A bound from hypervirial identities for a quartic-plus-octic potential on the line

(a) A particle on the line has H = −d²/dx² + V with V = 2x⁸ + 9x⁴ (ħ²/2m = 1). E₀ is its lowest energy. Bound E₀ from below using only the relations between the moments of an eigenstate.
(b) As in (a), with V = 4x⁸ + 9x⁴.

Bounds are rounded outwards (lower ones down, upper ones up). Gaps and percentages come from the rounded numbers as printed.

(a) The ground state has no node, so work among even states. By symmetry all formulas are written for x > 0.

In an eigenstate the commutator of H with xⁿ⁺¹ d/dx averages to zero. Eliminating ψ′² by the equation of motion leaves E⟨xⁿ⟩ = ⟨xⁿV + xⁿ⁺¹V′/(2n + 2)⟩ − (n(n − 1)/4)⟨xⁿ⁻²⟩. A combination of these reads E⟨w⟩ = ⟨wU⟩, and if its weight w(x) is positive then E ≥ inf U.

Here
  n = 0: E = ⟨10x⁸ + 27x⁴⟩
  n = 2: E⟨x²⟩ = ⟨14x¹⁰/3 + 15x⁶ − 1/2⟩
  n = 4: E⟨x⁴⟩ = ⟨18x¹²/5 + 63x⁸/5 − 3x²⟩
The weight w = x⁴ − 5x²/4 + 2/5 = (x² − 5/8)² + 3/320 gives wU = 18x¹²/5 − 35x¹⁰/6 + 83x⁸/5 − 75x⁶/4 + 54x⁴/5 − 3x² + 5/8, and
  (20x⁴ − 25x² + 8)(U − 7/5) = 72x¹² − 350x¹⁰/3 + 332x⁸ − 375x⁶ + 188x⁴ − 25x² + 13/10 = (x² − 2/3)²[(x² − 1/8)²[72(x² − 3/10)² + 4518/25] + 608x⁶/15 + 5279x⁴/72] + 16171x⁶/360 + 2231x⁴/3240 ≥ 0
so E₀ ≥ 7/5 = 1.4.

Upper bound. The mean energy of any trial state is at least E₀. The state ψ = e^(−ax²/2) has ⟨xⁿ⁺²⟩/⟨xⁿ⟩ = (n + 1)/(2a), and kinetic energy a/2. So ⟨H⟩ = a/2 + 105/(8a⁴) + 27/(4a²), which has a minimum near a = 3.32, and a = 3 gives E₀ ≤ 3/2 + 35/216 + 3/4 = 521/216 < 2.413.

A more flexible state does better. Take ψ = (1 + 5x²/3)φ with φ = e^(−5x²/2), so that ψ′/φ = −25x³/3 − 5x/3. Averaging over the normalized φ², ⟨xⁿ⁺²⟩/⟨xⁿ⟩ = (n + 1)/10, so ⟨x²⟩ = 1/10, ⟨x⁴⟩ = 3/100, ⟨x⁶⟩ = 3/200, ⟨x⁸⟩ = 21/2000, ⟨x¹⁰⟩ = 189/20000 and ⟨x¹²⟩ = 2079/200000. Then
  norm = ⟨25x⁴/9 + 10x²/3 + 1⟩ = 1/12 + 1/3 + 1 = 17/12
  kinetic = ⟨625x⁶/9 + 250x⁴/9 + 25x²/9⟩ = 25/24 + 5/6 + 5/18 = 155/72
  potential = ⟨50x¹²/9 + 20x¹⁰/3 + 27x⁸ + 30x⁶ + 9x⁴⟩ = 231/4000 + 63/1000 + 567/2000 + 9/20 + 27/100 = 4497/4000
and E₀ ≤ (155/72 + 4497/4000)/(17/12) < 2.314.

So 1.400 ≤ E₀ ≤ 2.314, a gap of 40% of the zero-point energy. Numerically (uncertified) E₀ ≈ 2.2972. On the same scale the lower bound misses it by 39%, and the upper bounds 2.413 and 2.314 by 5.0% and 0.73%.

(b) Here
  n = 0: E = ⟨20x⁸ + 27x⁴⟩
  n = 2: E⟨x²⟩ = ⟨28x¹⁰/3 + 15x⁶ − 1/2⟩
  n = 4: E⟨x⁴⟩ = ⟨36x¹²/5 + 63x⁸/5 − 3x²⟩
The weight w = x⁴ − 5x²/4 + 2/5 = (x² − 5/8)² + 3/320 gives wU = 36x¹²/5 − 35x¹⁰/3 + 103x⁸/5 − 75x⁶/4 + 54x⁴/5 − 3x² + 5/8, and
  (20x⁴ − 25x² + 8)(U − 4/3) = 144x¹² − 700x¹⁰/3 + 412x⁸ − 375x⁶ + 568x⁴/3 − 80x²/3 + 11/6 = (x² − 1/6)²[(x² − 1/2)²[144(x² − 31/216)² + 84575/324] + 44x⁴/9 + 179x²/9] + 2341x⁴/81 + 389x²/162 ≥ 0
so E₀ ≥ 4/3 > 1.333.

Add
  n = 6: E⟨x⁶⟩ = ⟨44x¹⁴/7 + 81x¹⁰/7 − 15x⁴/2⟩
The weight w = x⁶ + 4x⁴ − 16x²/3 + 5/3 = x²(x² − 1/2)² + 5(x² − 67/120)² + 311/2880 gives wU = 44x¹⁴/7 + 144x¹²/5 − 2407x¹⁰/63 + 1256x⁸/15 − 80x⁶ + 75x⁴/2 − 12x² + 8/3, and
  (3x⁶ + 12x⁴ − 16x² + 5)(U − 3/2) = 132x¹⁴/7 + 432x¹²/5 − 2407x¹⁰/21 + 1256x⁸/5 − 489x⁶/2 + 189x⁴/2 − 12x² + 1/2 = (x² − 1/2)²[(x² − 1/10)²(132x⁶/7 + 3816x⁴/35 + 200) + 3959x⁶/525 + 7796x⁴/875] + 17x⁸/21 + 947x⁶/105 ≥ 0
so E₀ ≥ 3/2 = 1.5.

Upper bound. The state ψ = e^(−ax²/2) has ⟨xⁿ⁺²⟩/⟨xⁿ⟩ = (n + 1)/(2a), and kinetic energy a/2. So ⟨H⟩ = a/2 + 105/(4a⁴) + 27/(4a²), which has a minimum near a = 3.53, and a = 4 gives E₀ ≤ 2 + 105/1024 + 27/64 = 2585/1024 < 2.525.

A more flexible state does better. Take ψ = (1 + 11x²/6)φ with φ = e^(−11x²/4), so that ψ′/φ = −121x³/12 − 11x/6. Averaging over the normalized φ², ⟨xⁿ⁺²⟩/⟨xⁿ⟩ = (n + 1)/11, so ⟨x²⟩ = 1/11, ⟨x⁴⟩ = 3/121, ⟨x⁶⟩ = 15/1331, ⟨x⁸⟩ = 105/14641, ⟨x¹⁰⟩ = 945/161051 and ⟨x¹²⟩ = 945/161051. Then
  norm = ⟨121x⁴/36 + 11x²/3 + 1⟩ = 1/12 + 1/3 + 1 = 17/12
  kinetic = ⟨14641x⁶/144 + 1331x⁴/36 + 121x²/36⟩ = 55/48 + 11/12 + 11/36 = 341/144
  potential = ⟨121x¹²/9 + 44x¹⁰/3 + 137x⁸/4 + 33x⁶ + 9x⁴⟩ = 105/1331 + 1260/14641 + 14385/58564 + 45/121 + 27/121 = 58893/58564
and E₀ ≤ (341/144 + 58893/58564)/(17/12) < 2.382.

So 1.500 ≤ E₀ ≤ 2.382, a gap of 37% of the zero-point energy. Numerically (uncertified) E₀ ≈ 2.3667. On the same scale the lower bounds 1.333 and 1.500 miss it by 44% and 37%, and the upper bounds 2.525 and 2.382 by 6.7% and 0.65%.